An exciton screened by a two-dimensional electron gas in a magnetic field

Static Thomas–Fermi screening with length r₀ = 0.5 gives v = 1/r − ∫₀^∞ e^(−t) dt/√(r² + 0.25t²). In excitonic units the relative motion in the continuum plane has H = −½∇² + V, with V = −v + 0.125r² for equal masses and zero pseudomomentum in a field B = 1. Enclose E, the lowest level with angular momentum m = 1.

Bounds are rounded outwards (lower ones down, upper ones up), and coefficients so as to raise the parabola. Gaps and percentages come from the printed numbers.

On radial functions, with measure r dr, H = −½(d²/dr² + (1/r)d/dr) + 0.5/r² + V. Near 0, v ≈ 1/r − 2 ln(0.5615/r), and far out v ≈ 0.25/r³ − 0.5625/r⁵. Since V ≥ −1/r, the Coulomb level with no nodes, n = 3/2, gives E ≥ −1²/(2·1.5²) = −2/9. V is concave in r², so it lies below the parabola −0.0515 + 0.1323r² that touches at r = 2. Its frequency is ω = √0.2646, so E ≤ −0.0515 + 2ω ≤ 0.9773.

The positive function ψ = r (r + 100)^(2100) exp(−(65/3)r) has
  Hψ/ψ = V − 4225/18 + 1/r + 45531.5/(r + 100) − 2203950/(r + 100)².
Interval arithmetic shows that this exceeds 0.799 everywhere, so by Barta's theorem E does too.
Some values, each from the unrounded v:
r | r·v | V | parabola | Hψ/ψ
0.05 | 0.749 | −15.0 | −0.0512 | 5.21
0.2 | 0.462 | −2.31 | −0.0462 | 2.86
0.5 | 0.245 | −0.460 | −0.0184 | 1.66
0.9 | 0.135 | −0.0485 | 0.0557 | 1.11
1 | 0.119 | 0.00616 | 0.0808 | 1.04
2 | 0.0452 | 0.477 | 0.478 | 0.806
3 | 0.0232 | 1.12 | 1.14 | 1.04
5 | 0.00926 | 3.12 | 3.26 | 2.33
9 | 0.00301 | 10.1 | 10.7 | 7.73

Temple's E ≥ ⟨H⟩ − variance/(ρ − ⟨H⟩) needs a floor ρ under all but one level of m = 1. Counting nodes in a staircase below V gives ρ = 1.915. The trial φ = r (1 + (11/15)r)exp(−1.4r) has Hφ = r (64/75 − (539/750)r)exp(−1.4r) + (V + 1/r)φ, so ⟨H⟩ ≈ 0.56959 − 0.07904 + 0.50138 = 0.99193, the first term being kinetic, with variance 0.132. Subtracting 0.132/0.923 gives E ≥ 0.84.

Lehmann's and Ritz's bounds from r (1 + (α − 2/3)r)exp(−αr), with a geometric sequence of α chosen afresh in each row. The moments (uncertified) are Ritz's, and the variance is that of the mixture with the highest Temple bound. Gaps are relative to the last ⟨v⟩.
functions | first α | ratio | ⟨r⟩ | ⟨v⟩ | variance | lower | upper | gap/⟨v⟩ | seconds, given the α
1 | 1.4 | – | 1.82 | 0.0790 | 0.13 | 0.84 | 1.00 | 2.6 | 0.01
2 | 1.7 | 1.3 | 1.85 | 0.0621 | 0.025 | 0.927 | 0.954 | 0.44 | 0.01
3 | 2 | 1.2 | 1.82 | 0.0621 | 0.011 | 0.9361 | 0.9456 | 0.15 | 0.02
5 | 1 | 1.3 | 1.81 | 0.0621 | 0.0045 | 0.9397 | 0.9431 | 0.055 | 0.02
8 | 1 | 1.2 | 1.81 | 0.0617 | 7.0e-4 | 0.94226 | 0.94251 | 0.0041 | 0.03
12 | 1 | 1.2 | 1.81 | 0.0617 | 3.0e-6 | 0.9424675 | 0.9424706 | 5.0e-5 | 0.04
17 | 0.7 | 1.2 | 1.81 | 0.0617 | 3.7e-7 | 0.94246995 | 0.94247032 | 6.0e-6 | 0.06

So 0.94246995 ≤ E ≤ 0.94247032. Half of the variance comes from r < 1.5 with one function, and from r < 4.3 with 17. Relative to ⟨v⟩, the earlier lower bounds fall short of the best upper one by 1890% (Coulomb) and 233% (Barta).

Varying r₀:
r₀ | parabola | lower | upper
0.175 | 0.9968 | 0.987654 | 0.987659
0.35 | 0.9875 | 0.964421 | 0.964425
0.5 | 0.9773 | 0.942469 | 0.942471
0.7 | 0.9622 | 0.913499 | 0.913502
1.4 | 0.9088 | 0.827103 | 0.827106